Barta bounds for the 7hφ level of NeH¹⁰⁺ at R = 1.2

An electron in ℝ³ has H = −½Δ − 10/r_A − 1/r_B in atomic units, with A and B fixed 1.2 apart. With ξ = (r_A+r_B)/1.2 and η = (r_B−r_A)/1.2, 7hφ is ρ³e^(3iφ)f(ξ)g(η), in cylindrical ρ and φ, where f has one node and g has 2 nodes. We enclose its energy E without any integral.

Bounds are rounded outwards (lower ones down, upper ones up). Gaps come from the printed bounds.

For E = −(25/18)p², 2r_Ar_B(H−E) acts on fg as the sum of
X = −(ξ²−1)∂² − 8ξ∂ + p²(ξ²−1) − 13.2ξ and Y = −(1−η²)∂² + 8η∂ + p²(1−η²) − 10.8η.
X's second eigenvalue α and Y's third β grow with p and cancel at 7hφ, so α + β ≥ 0 at some p proves E ≥ −(25/18)p². Barta's inequality, applied between the nodes, keeps them within the ranges of Xf/f and Yg/g for trial functions with the right numbers of nodes. These ratios have poles unless Xf and Yg vanish at the nodes.

From below, take p = 0.944, t = (ξ−1)/(ξ+1) in [0,1), and f = (ξ+1)^(2.992) e^(−0.944ξ)h(t). Then Xf/f has the term (1.888×6.992 − 13.2)ξ ≥ 0.000896, and the rest is −17.6169 − 17.9281t − [t(1−t)²h″ + (4 + 0.208t − 7.984t²)h′]/h. Put h = (t−0.7296)exp(∫v dt) with v = ℓ + (t−0.7296)(−0.456), where ℓ ≈ 0.9209 has the least degree that makes Xf vanish at 0.7296. That makes the rest
−17.1490 − 6.2445t + 9.8125t² − 6.3389t³ + 1.5592t⁴ − 0.2079t⁵,
whose turning and end values are −17.1490 at t = 0, −18.5487 at 0.65, −18.5384 at 0.84 and −18.5686 at 1. Adding the ξ term's 0.000896, α ≥ −18.568.
Put g = (η+0.162)(η−0.477)exp(∫v dη) with v = ℓ + (η+0.162)(η−0.477)(−0.001), where ℓ ≈ 0.9009 + 0.0087η has the least degree that makes Yg vanish at −0.162 and 0.477. Then Yg/g = 0.8911 − 10.8η − 0.8911η² − (1−η²)(0.8208 + 0.0143η − 0.0017η² − (2×10⁻⁵)η³ + (1×10⁻⁶)η⁴) + 8η(0.9010 + 0.0090η − 0.001η²) − (−18.5365 − 3.6131η − 0.0355η² + 0.004η³), the last bracket coming from differentiating the factor (η+0.162)(η−0.477). That is
18.6068 + 0.0065η + 0.0391η² + 0.0023η³ − 0.0017η⁴ − (2×10⁻⁵)η⁵ + (1×10⁻⁶)η⁶,
whose turning and end values are 18.6354 at η = −1, 18.6066 at −0.08 and 18.6531 at 1. So β ≥ 18.606, α + β ≥ 0.038, and E ≥ −(25/18)(0.944)² ≥ −1.2377. Here and below, coefficients are shown rounded, but each step and value uses the exact ones.

From above, take p = 0.941, and f = (ξ+1)^(3.013) e^(−0.941ξ)h(t). Then Xf/f has the term (1.882×7.013 − 13.2)ξ ≤ −0.001534, and the rest is −17.7225 − 18.1172t − [t(1−t)²h″ + (4 + 0.262t − 8.026t²)h′]/h. Put h = (t−0.7311)exp(∫v dt) with v = ℓ + (t−0.7311)(−0.937), where ℓ ≈ 0.9308 has the least degree that makes Xf vanish at 0.7311. That makes the rest
−18.7144 − 4.2042t + 13.9800t² − 14.2541t³ + 4.7839t⁴ − 0.8780t⁵,
whose turning and end values are −18.7144 at t = 0, −19.1040 at 0.21, −18.6950 at 0.69 and −19.2869 at 1. Adding the ξ term's −0.001534, α ≤ −18.696.
Put g = (η+0.162)(η−0.477)exp(∫v dη) with v = ℓ + (η+0.162)(η−0.477)(−0.001), where ℓ ≈ 0.9009 + 0.0087η has the least degree that makes Yg vanish at −0.162 and 0.477. Then Yg/g = 0.8855 − 10.8η − 0.8855η² − (1−η²)(0.8208 + 0.0143η − 0.0017η² − (2×10⁻⁵)η³ + (1×10⁻⁶)η⁴) + 8η(0.9010 + 0.0090η − 0.001η²) − (−18.5365 − 3.6131η − 0.0355η² + 0.004η³)
= 18.6012 + 0.0065η + 0.0448η² + 0.0023η³ − 0.0017η⁴ − (2×10⁻⁵)η⁵ + (1×10⁻⁶)η⁶,
whose turning and end values are 18.6354 at η = −1, 18.6010 at −0.07 and 18.6531 at 1. So β ≤ 18.654, α + β ≤ −0.042, and E ≤ −(25/18)(0.941)² ≤ −1.2298.

At p = 0.944, α's floor −18.568 becomes −23.08 with the node 0.7296 at 0.7196, −22.71 with the node 0.7296 at 0.7396 and −18.63 without the coefficient −0.456. At p = 0.944, β's floor 18.606 becomes 15.55 with the node −0.162 at −0.212, 9.59 with the node −0.162 at −0.112, 8.17 with the node 0.477 at 0.427, 14.33 with the node 0.477 at 0.527 and 18.607 without the coefficient −0.001. A floor can rise here because the certificate's numbers were rounded. Without (ξ+1)^(2.992), Xf/f would fall like −5.648ξ and give no bound.

Tuning p, the nodes and the polynomials in the two exponents, of the listed degrees in t and η, gives these bounds on E. It starts from a fit to the finite-difference results below. The slack is how far the floors lie under α and β at the true p.
degrees | lower | upper | gap/(−E) | slack under α, β | time
1, 2 | −1.238 | −1.177 | 4.9% | 0.09, 0.003 | 80 ms
1, 3 | −1.238 | −1.177 | 4.9% | 0.09, 0.0002 | 90 ms
2, 4 | −1.2354 | −1.2326 | 0.23% | 0.02, 7×10⁻⁶ | 0.1 s
2, 5 | −1.2354 | −1.2326 | 0.23% | 0.02, <10⁻⁶ | 0.2 s
3, 6 | −1.23487 | −1.23445 | 0.034% | 0.0008, <10⁻⁶ | 0.2 s
4, 8 | −1.234843 | −1.234819 | 0.0019% | 0.0002, <10⁻⁶ | 0.2 s
5, 10 | −1.2348363 | −1.2348318 | 0.00036% | 1×10⁻⁵, <10⁻⁶ | 0.4 s

Finite differences, uncertified, give E ≈ −1.23484 and α = −β ≈ −18.62, with f vanishing at t ≈ 0.730 and g vanishing at η ≈ −0.162 and 0.477.